The hyperfine ground state of a metal ion with 7 nuclei

A spin 3/2, S₁, has H = Σ A S₁·I (model values, MHz) with 1 × ⁵¹V (I = 7/2, A = 60), 1 × ¹H (I = 1/2, A = 5), 4 × ¹H (I = 1/2, A = 1) and 1 × ³¹P (I = 1/2, A = −30). Bound the lowest energy E₀.

Bounds are rounded outwards (lower ones down, upper ones up), term by term in the sums for δ. Errors come from the printed bounds.

E₀ is at least the sum of the minima of H's parts, and for spins a ≤ b a dot product lies between −a(b+1) and ab. Nucleus by nucleus, E₀ ≥ −60×(3/2)×(7/2 + 1) − 5×(1/2)×(3/2 + 1) − 4×1×(1/2)×(3/2 + 1) − 30×(3/2)×(1/2) = −438.75.

Call the groups' total spins S₂ to S₅. A star of bonds has no sign problem, so by Perron–Frobenius the ground state has each at its largest size, K = 7/2 for S₂, 1/2 for S₃, 4×1/2 = 2 for S₄ and 1/2 for S₅. Lieb–Mattis gives its total spin, S = |7/2 + 1/2 + 2 − 1/2 − 3/2| = 4. The collinear state gives E₀ ≤ −(3/2)×(60×7/2 + 5×1/2 + 1×2 + 30×1/2) = −344.25, and group by group E₀ ≥ −60×(3/2)×(7/2 + 1) − 5×(1/2)×(3/2 + 1) − 1×(3/2)×(2 + 1) − 30×(3/2)×(1/2) = −438.25.

Slice the couplings into nested layers, each with one coupling to a sum of spins S(…):
  55 S₁·S₂ ≥ −55×(3/2)×(7/2 + 1) = −371.25
  4 S₁·S(2,3) ≥ −4×(3/2)×(4 + 1) = −30
  S₁·S(2,3,4) ≥ −1×(3/2)×(6 + 1) = −10.5
  −30 S₁·S₅ ≥ −30×(3/2)×(1/2) = −22.5
So E₀ ≥ −434.25.

The negative couplings give at least −22.5, and the positive ones can be treated better. Split S₁ into 3 spins 1/2, and minimize each alone. For spin 1/2 and A > 0 the ground state has every group up and the central spin down, mixed with single flip-flops. Its energy is −ΣAK/2 − δ, where the secular equation reads δ = Σ A²K/(2ΣAK + 2δ − A). Here 2ΣAK = 429 and A²K = 60²×7/2 = 12600, 5²×1/2 = 12.5, 1²×2 = 2. The right side falls with δ, so upper and lower bounds alternate, starting from half the largest A:
  δ ≤ 30 gives δ ≥ 12600/429 + 12.5/484 + 2/488 ≥ 29.37 + 0.02 + 0.004 = 29.394
  δ ≥ 29.394 gives δ ≤ 12600/427.788 + 12.5/482.788 + 2/486.788 ≤ 29.46 + 0.03 + 0.005 = 29.495
So E₀ ≥ −22.5 − 3×(429/4 + 29.495) = −432.735.

From above, couple spins of sizes a and b to c (a ⊗ b → c), step by step. In a coupled state Sᵢ acts as gᵢS(X) (projection theorem), with g = 1 at first. Joining X to Y adds the energy G times the product S(X)·S(Y), where G = Σ A gᵢgⱼ over the bonds between them:
  Align S(1,5) to 2: g = 1/4 for spin 1/2 and 3/4 for spin 3/2, inner bonds −30×0.75 = −22.5.
  Align S(3,4) to 5/2: g = 1/5 for spin 1/2 and 4/5 for spin 2.
  S(1,5) with S₂, 2 ⊗ 7/2 → 3/2: product (3.75 − 6 − 15.75)/2 = −9, G = 60×(3/4) = 45, energy −405; g scales by (6 − 9)/3.75 = −4/5 and 9/5.
  S(1,2,5) with S(3,4), 3/2 ⊗ 5/2 → 4: product (20 − 3.75 − 8.75)/2 = 3.75, G = 5×(−3/5)×(1/5) + 1×(−3/5)×(4/5) = −1.08, energy −4.05.
So E₀ ≤ −22.5 − 405 − 4.05 = −431.55, with S = 4.

Diagonalizing 40 states certifies −431.86 ≤ E₀ ≤ −431.85 MHz. Measured from the upper end, and relative to the 87.6 that it gains below the collinear state, the errors are 7.9% for nuclei, 7.3% for groups, 2.7% for layers, 1.0% for δ and 0.34% for the coupled state. At total Sᶻ = 4, ⟨Sᶻ⟩ ≈ −0.946 for S₁, 2.776 for S₂, 0.497 for S₃, 2.000 for S₄ and −0.327 for S₅.